Lower bounds from smaller clusters, for charges (+3, −2, −2, −2, +3) of masses (3, 2, 2, 1.5, 1)

Five point charges move in continuous three-dimensional space, with H = Σ pᵢ²/2mᵢ + Σᵢ<ⱼ qᵢqⱼ/rᵢⱼ and ħ = 1. Particles 1 to 5 have charges +3, −2, −2, −2, +3 and masses 3, 2, 2, 1.5, 1. E is the bottom of the spectrum, at zero total momentum, with identical particles symmetric in space. Labels such as 12 name groups of particles. Bound E by splitting H.

Bounds are rounded outwards (lower ones down, upper ones up). Gaps, and percentages of them, come from the printed numbers.

If H is split into pieces, E is at least the sum of their ground energies. An attraction −g/r with kinetic energy νk²/2, where the momentum k is conjugate to the separation, has the ground energy −g²/(2ν). An isolated pair has ν = 1/mᵢ + 1/mⱼ:
attracting pairs | g | ν | energy alone
12, 13 | 6 | 5/6 | −21.6
14 | 6 | 1 | −18
25, 35 | 6 | 1.5 | −12
45 | 6 | 5/3 | −10.8

Drop the repulsions (15, 23, 24, 34) and divide each particle's kinetic energy equally among its attractions. Rounded down, the pairs get ν₁₂ = ν₁₃ = 0.3611; ν₁₄ = 4/9; ν₂₅ = ν₃₅ = 7/12; ν₄₅ = 2/3, so E ≥ −½[2 × 36/0.3611 + 36/(4/9) + 2 × 36/(7/12) + 36/(2/3)] ≥ −228.91. Better, particle 1 gives 0.4 to 12, 0.4 to 13 and 0.2 to 14; 2 gives 0.73 to 12 and 0.27 to 25; 3 gives 0.73 to 13 and 0.27 to 35; 4 gives 0.65 to 14 and 0.35 to 45; 5 gives 0.37 to 25, 0.37 to 35 and 0.26 to 45. Then ν₁₂ = ν₁₃ = 0.4983; ν₁₄ = 0.5; ν₂₅ = ν₃₅ = 0.505; ν₄₅ = 0.4933, and E ≥ −½[2 × 36/0.4983 + 36/0.5 + 2 × 36/0.505 + 36/0.4933] ≥ −216.03.

At zero total momentum p₁ can be eliminated, and any combination Σcₙpₙ with cⱼ − cᵢ = 1 (and c₁ = 0) is conjugate to the separation of i and j. A semidefinite program picks
k₁₂ = p₂ + 0.273p₃ + 0.281p₄ + 0.442p₅, ν₁₂ = 0.638
k₁₃ = 0.273p₂ + p₃ + 0.281p₄ + 0.442p₅, ν₁₃ = 0.638
k₁₄ = 0.223p₂ + 0.223p₃ + p₄ + 0.37p₅, ν₁₄ = 0.716
k₂₅ = −0.343p₂ + 0.103p₃ + 0.114p₄ + 0.657p₅, ν₂₅ = 0.815
k₃₅ = 0.103p₂ − 0.343p₃ + 0.114p₄ + 0.657p₅, ν₃₅ = 0.815
k₄₅ = 0.087p₂ + 0.087p₃ − 0.431p₄ + 0.569p₅, ν₄₅ = 0.866
To three decimals, Σνk² is 0.832p₂² + 0.832p₃² + 0.999p₄² + 1.331p₅² + 0.666p₂·p₃ + 0.666p₂·p₄ + 0.665p₂·p₅ + 0.666p₃·p₄ + 0.665p₃·p₅ + 0.666p₄·p₅, and twice the kinetic energy is 0.833p₂² + 0.833p₃² + p₄² + 1.333p₅² + 0.667p₂·p₃ + 0.667p₂·p₄ + 0.667p₂·p₅ + 0.667p₃·p₄ + 0.667p₃·p₅ + 0.667p₄·p₅. Unrounded, the latter minus the former is positive semidefinite. So E ≥ −½[2 × 36/0.638 + 36/0.716 + 2 × 36/0.815 + 36/0.866] ≥ −146.53.

A triple can also keep part of a repulsion. Each takes a positive part of the kinetic form, which fixes its three ν (rounded here, with their shares of the isolated values; the rest of each is spent in triples that lack that pair). Its energy is at least inf (hφ)/φ for its Hamiltonian h and any φ > 0 (Barta). Here log φ is a polynomial of 255 terms in compactified distances, and Bernstein expansions verify the infimum. With optimized shares:
123: potential −1.92/r₁₂ − 1.92/r₁₃ + 2.24/r₂₃, with ν₁₂ = 0.2378 (29%), ν₁₃ = 0.2378 (29%), ν₂₃ = 0.0220 (2.2%). Its pair 12 alone would have −7.751, and the triple is above −7.812.
124 (and likewise 134): potential −1.74/r₁₂ − 1.92/r₁₄ + 2.08/r₂₄, with ν₁₂ = 0.2244 (27%), ν₁₄ = 0.2725 (27%), ν₂₄ = 0.0599 (5.1%). Its pair 14 alone would have −6.764, and the triple is above −6.831.
125 (and likewise 135): potential −2.34/r₁₂ − 2.94/r₂₅ + 3.105/r₁₅, with ν₁₂ = 0.3393 (41%), ν₂₅ = 0.5250 (35%), ν₁₅ = 0.0450 (3.4%). Its pair 25 alone would have −8.232, and the triple is above −8.299.
145: potential −2.16/r₁₄ − 2.7/r₄₅ + 2.79/r₁₅, with ν₁₄ = 0.3956 (40%), ν₄₅ = 0.5776 (35%), ν₁₅ = 0.0309 (2.3%). Its pair 45 alone would have −6.311, and the triple is above −6.351.
235: potential −1.5/r₂₅ − 1.5/r₃₅ + 1.76/r₂₃, with ν₂₅ = 0.3212 (21%), ν₃₅ = 0.3212 (21%), ν₂₃ = 0.0041 (0.41%). Its pair 25 alone would have −3.502, and the triple is above −3.606.
245 (and likewise 345): potential −1.56/r₂₅ − 1.65/r₄₅ + 1.92/r₂₄, with ν₂₅ = 0.3268 (22%), ν₄₅ = 0.3624 (22%), ν₂₄ = 0.0074 (0.63%). Its pair 45 alone would have −3.756, and the triple is above −3.778.
So E ≥ −7.812 − 2 × 6.831 − 2 × 8.299 − 6.351 − 3.606 − 2 × 3.778 ≥ −55.59.

From above, 300 correlated Gaussians give E ≤ −42.33, in ball arithmetic. Relative to that energy:
pieces | E ≥ | gap | seconds
pairs, equal shares | −228.91 | 441% | –
pairs, tuned shares | −216.03 | 410% | –
pairs, mixed momenta | −146.53 | 246% | 0.04
triples | −55.59 | 31% | 130
Thus −55.59 ≤ E ≤ −42.33, from the row for triples. Triples close 87% of the gap that pairs leave.

The rest is uncertified. The triples' own trial energies add up to −55.16, so up to about 3.2% of their gap comes from bounding them, and the rest from the splitting. With the repulsions dropped, the best triples would give about −142. In the Gaussian state the repulsion is 21.8 (15), 11.7 (23) and 20.0 (24, 34), or 51% of the pairs' gap of 104.20. Each triple's mean in that state exceeds its bound. The last column is the loss, relative to |E|, of the best splitting without that triple and its copies.
triple | mean | excess, over all copies | loss without it
123 | −6.665 | 1.147 | 14%
124 (×2) | −5.614 | 2.434 | 19%
125 (×2) | −7.012 | 2.574 | 44%
145 | −4.813 | 1.538 | 14%
235 | −1.403 | 2.203 | 7.1%
245 (×2) | −2.102 | 3.352 | 15%

The relaxations' optimal ⟨1/r⟩, beside the Gaussian state's:
pairs | coupling | pairs' optimum | triples' optimum | Gaussians
12, 13 | −6 | 9.40 | 5.1 | 5.10
14 | −6 | 8.38 | 4.2 | 3.59
15 | +9 | dropped | 1.8 | 2.42
23 | +4 | dropped | 1.8 | 2.92
24, 34 | +4 | dropped | 1.6 | 2.50
25, 35 | −6 | 7.36 | 3.5 | 3.07
45 | −6 | 6.93 | 3.2 | 3.09